Heat-bath dynamics of the 4-state Potts chain

Each site of an infinite chain has one of the colours a, b, c, d. A configuration's weight has a factor 4 for each pair of equal neighbours and 4 for each a. At rate 1 each site is redrawn given all the others. Bound the generator's gap Δ in equilibrium.

All bounds are rounded outwards (lower ones down, upper ones up). The percentage width comes from the printed bounds.

Minus the generator is H = Σhᵢ, with projectors hᵢ = 1 − (conditional average over site i). In each context, with a dot for that site, the odds of a:b:c:d are
64:1:1:1 in a·a
16:4:1:1 in a·b b·a
16:1:4:1 in a·c c·a
16:1:1:4 in a·d d·a
4:16:1:1 in b·b
4:4:4:1 in b·c c·b
4:4:1:4 in b·d d·b
4:1:16:1 in c·c
4:1:4:4 in c·d d·c
4:1:1:16 in d·d

Path coupling gives Δ ≥ κ if a one-site difference between two copies always heals faster, by κ, than it spreads. The difference heals at rate 1, and spreads at the total variation by which it shifts a neighbour's law. When the site beyond is a, b, c, d, that is:
difference | either side | worst total
a/b | 168/737, 6/11, 60/143, 60/143 | 12/11
a/c | 168/737, 60/143, 6/11, 60/143 | 12/11
a/d | 168/737, 60/143, 60/143, 6/11 | 12/11
b/c | 3/22, 60/143, 60/143, 3/13 | 120/143
b/d | 3/22, 60/143, 3/13, 60/143 | 120/143
c/d | 3/22, 3/13, 60/143, 60/143 | 120/143
So κ = 1 − 12/11 = −1/11, which fails.

H² is H plus anticommutators, and only nearby ones can be negative. They obey {hᵢ,hⱼ} ≥ −c(hᵢ + hⱼ), with c the largest canonical correlation below 1 between the two sites, given the rest. The leading cases, one for each nonzero value:
context | joint weights | c²
a··a | [[1024,16,16,16], [16,4,1,1], [16,1,4,1], [16,1,1,4]] | (484x − 9)²(543169x − 28224) = 0, x = 0.0520
a··b | [[256,64,16,16], [4,16,1,1], [4,4,4,1], [4,4,1,4]] | 0.112
b··b | [[64,16,4,4], [16,64,4,4], [4,4,4,1], [4,4,1,4]] | (169x − 9)(20449x − 1764)(121x − 36) = 0, x = 36/121
b··c | [[64,4,16,4], [16,16,16,4], [4,1,16,1], [4,1,4,4]] | 36/169
So c ≤ 6/11: H² ≥ (1 − 2c)H has coefficient −1/11 and fails.

The transfer matrix on a, b, c, d is [[16,1,1,1], [4,4,1,1], [4,1,4,1], [4,1,1,4]]. From (x − 3)²(x² − 22x + 84) = 0 its top eigenvalue is 11 + √37, with left vector (1, 0.09023, 0.09023, 0.09023) and right (1, 0.3609, 0.3609, 0.3609). Unrounded, these give P(aa) = 0.853255, P(ab) = 0.019247, P(ac) = 0.019247, P(ad) = 0.019247, P(ba) = 0.019247, P(bb) = 0.006947, P(bc) = 0.001737, P(bd) = 0.001737, P(ca) = 0.019247, P(cb) = 0.001737, P(cc) = 0.006947, P(cd) = 0.001737, P(da) = 0.019247, P(db) = 0.001737, P(dc) = 0.001737, P(dd) = 0.006947.

Upper bounds. A test function Σₓe^(ikx)uₓ gives Δ ≤ f/S, its Dirichlet form over its variance, per site. Below, [w] is 1 where the string w occurs and 0 elsewhere. For u = [aa] at k = 0, f sums probability × rate × |change|² over one direction of each move that contributes: a(b→a)a 0.012487 × 64/67 × 4; a(b→a)b 0.0045068 × 8/11 × 1; a(b→a)c 0.0011267 × 8/11 × 1; a(b→a)d 0.0011267 × 8/11 × 1; a(c→a)a 0.012487 × 64/67 × 4; a(c→a)b 0.0011267 × 8/11 × 1; a(c→a)c 0.0045068 × 8/11 × 1; a(c→a)d 0.0011267 × 8/11 × 1; a(d→a)a 0.012487 × 64/67 × 4; a(d→a)b 0.0011267 × 8/11 × 1; a(d→a)c 0.0011267 × 8/11 × 1; a(d→a)d 0.0045068 × 8/11 × 1; b(b→a)a 0.0045068 × 8/11 × 1; b(c→a)a 0.0011267 × 8/11 × 1; b(d→a)a 0.0011267 × 8/11 × 1; c(b→a)a 0.0011267 × 8/11 × 1; c(c→a)a 0.0045068 × 8/11 × 1; c(d→a)a 0.0011267 × 8/11 × 1; d(b→a)a 0.0011267 × 8/11 × 1; d(c→a)a 0.0011267 × 8/11 × 1; d(d→a)a 0.0045068 × 8/11 × 1. S is the Fourier sum of the covariances at all distances, and both come from unrounded values. The best few distinct bounds from each length of string, with k the best multiple of π/2 or π/3 for each u:
u | mean | covariance at distance 0, 1, … | k | S | f | Δ ≤
[a] | 0.911 | 0.0811, 0.0233, 0.00672 | 0 | 0.1466 | 0.06797 | 0.464
[b] | 0.0297 | 0.0288, 0.00607, 0.00136 | 0 | 0.0445 | 0.0259 | 0.583
[a] − [b] | 0.881 | 0.164, 0.0450, 0.0126 | 0 | 0.2889 | 0.1392 | 0.482
[b] − [c] | 0 | 0.0593, 0.0104, 0.00183 | 0 | 0.0846 | 0.0551 | 0.652
[aa] | 0.853 | 0.125, 0.0711, 0.0205 | 0 | 0.3250 | 0.1726 | 0.532
[bb] | 0.00695 | 0.00690, 0.00158, 0.000333 | 0 | 0.01092 | 0.01028 | 0.942
Optimizing u on 2, 3, 4 sites (12, 48, 192 parameters, 0.2 s) gives Δ ≤ 0.462, 0.456, 0.454 at k = 0.

Lower bounds. Let εₘ be the least nonzero level of m consecutive terms with the worst fixed boundary. Terms more than 1 apart commute, so their products are ≥ 0, and ‖h‖ ≤ 1. Squaring the block and adding its translates, as Knabe did, then gives Δ ≥ (mεₘ − 1)/(m − 1). Gosset and Mozgunov's weights j(m + 1 − j) on the terms give (25/21)(ε₄ − 1/5) at m = 4. A semidefinite program also finds a γ for which H² − γH splits into positive m-term pieces and positive distant products, so Δ ≥ γ.
m | largest matrix | εₘ ≥ | that boundary | Knabe | Gosset–Mozgunov | unknowns in the program | γ | seconds
2 | 16 | 5/11 | b…b | none | none | 96 | 0.203 | 0.1
3 | 64 | 0.3737 | b…b | 0.0605 | 0.102 | 1920 | 0.372 | 3
4 | 256 | 0.3750 | b…b | 1/6 | 5/24 | – | not run | 0.4

So 0.372 ≤ Δ ≤ 0.454, a width of 18% of the upper bound.